Exactly solvable pieces for the spin-1 Heisenberg model on a bond-depleted diamond lattice, J = (1, 1, 1)

Spins 1 sit on an infinite diamond lattice with 1/6 of its bonds removed. Its 3D cell has six sites (A1, A2, B1 to B4), and B3(0,1,0) is B3 shifted by (0,1,0) cells. Each cell's ten bonds form three symmetry classes:
class 1, J₁ = 1: B1–B2, B3–B4 (making dimers)
class 2, J₂ = 1: A1–B1, A1–B3(0,1,0), A2–B2(−1,0,0), A2–B4(0,−1,−1) (making three-site paths)
class 3, J₃ = 1: A1–B1(−1,0,0), A1–B3, A2–B2, A2–B4(0,0,−1) (making three-site paths)
H = Σ J Sᵢ·Sⱼ counts each bond once, with ħ = 1. Bound the ground-state energy per site, e.

Decimal bounds are rounded outwards (lower ones down, upper ones up). Gaps and percentages come from the printed numbers.

Let cₖ be the mean of ⟨S·S⟩ over class k. The classes have 1/3, 2/3 and 2/3 bonds per site, so e = (1/3)c₁ + (2/3)c₂ + (2/3)c₃. An operator inequality on a small piece, averaged over its symmetry copies, constrains c₁, c₂ and c₃ in any state. Minimizing e under such constraints gives a lower bound. A piece's sites are numbered as listed, and a sum of spins shares its letter with its quantum number.

Single bonds allow −2 ≤ c₁, c₂, c₃ ≤ 1, so e ≥ −10/3, with the optimum c = (−2, −2, −2).

Stars.
(a) On the three-arm star {B1, A1, B2, A1(1,0,0)}, K = S₂+S₃+S₄ and T = S₁+K give S₁·K = (1/2)T(T+1) − (1/2)K(K+1) − 1, with minimum −4 at (K, T) = (3, 2) (next −3 at (2, 1), then −2 at (1, 0)). Its bonds 1–3 (class 1), 1–2 (class 2) and 1–4 (class 3) give c₁ + c₂ + c₃ ≥ −4, which the last optimum's −6 violates.
(b) On the four-arm star {A1, B1, B3, B1(−1,0,0), B3(0,1,0)}, K = S₂+S₃+S₄+S₅ and T = S₁+K give S₁·K = (1/2)T(T+1) − (1/2)K(K+1) − 1, with minimum −5 at (K, T) = (4, 3) (next −4 at (3, 2), then −3 at (2, 1)). Its bonds 1–2, 1–5 (class 2) and 1–3, 1–4 (class 3) give 2c₂ + 2c₃ ≥ −5, which the last optimum's −8 violates.
By (a) and (b), e = (1/3)(c₁ + c₂ + c₃) + (1/6)(2c₂ + 2c₃) ≥ −4/3 − 5/6 = −13/6, now at c = (−3/2, −3/2, −1).

Trial states give upper bounds.
Put A2, B1 and B3 down and A1, B2 and B4 up in every cell. Then 2 of 2, 4 of 4 and 4 of 4 bonds are antiparallel, so c = (−1, −1, −1) and e ≤ −5/3 < −1.6666.
On each antiparallel bond, with i up and j down, now apply exp(−2iθ SˣᵢSʸⱼ), and write s = sin θ, u = cos θ. These gates commute, and a partner of spin S shortens a site's mean spin by u^(2S). Summing 2S over a site's partners gives m = 8 (A1, A2) and 6 (B1, B2, B3, B4). With g = uᵐ⁻¹, a gated bond's ⟨S·S⟩ is multiplied by gᵢgⱼ + s(gᵢ + gⱼ):
  c₁ = −u¹⁰ − 2su⁵
  c₂ = −u¹² − su⁵ − su⁷
  c₃ = −u¹² − su⁵ − su⁷
At s = 0.15, c ≈ (−1.1759, −1.1526, −1.1526) and e ≤ −1.9287.

Each row keeps the pieces above it, except in the last column. Gaps run from the exact fractions above to the −1.9287 of the gated state, relative to its magnitude.
pieces added | inequalities kept for these pieces (the strongest for each left side) | e ≥ | gap | e ≥ from these and single bonds
single bonds | 6 | −3.3334 | 73% | −3.3334
stars | 8 | −2.1667 | 12% | −2.1667
Of the inequalities kept in all rows together, six aren't printed above, as no bound in the table needs them.

So −2.1667 ≤ e ≤ −1.9287. The gated state leaves slack 0.5189 in (a) and 0.3896 in (b). Multiplied by 1/3 and 1/6, that is 73% and 27% of the gap of 0.2380. With e ≤ −1.9287, the inequalities above force c₁ ≤ −0.786; c₂ ≤ 0.107; c₃ ≤ 0.107.

Varying J₃ alone also uses:
  2c₂ ≥ −3, from equal weights on the two-arm star {A1, B1, B3(0,1,0)}
  c₁ + c₂ ≥ −3, from equal weights on the two-arm star {B1, A1, B2}
  c₁ + c₃ ≥ −3, from equal weights on the two-arm star {B1, B2, A1(1,0,0)}
  c₂ + 2c₃ ≥ −4, from equal weights on the three-arm star {A1, B1, B3, B1(−1,0,0)}
The bound is then a broken line:
J₃ | optimal c | e ≥
0 to 1 | (−3/2, −3/2, −1) | −3/2 − (2/3)J₃
1 to 2 | (−3/2, −1, −3/2) | −7/6 − J₃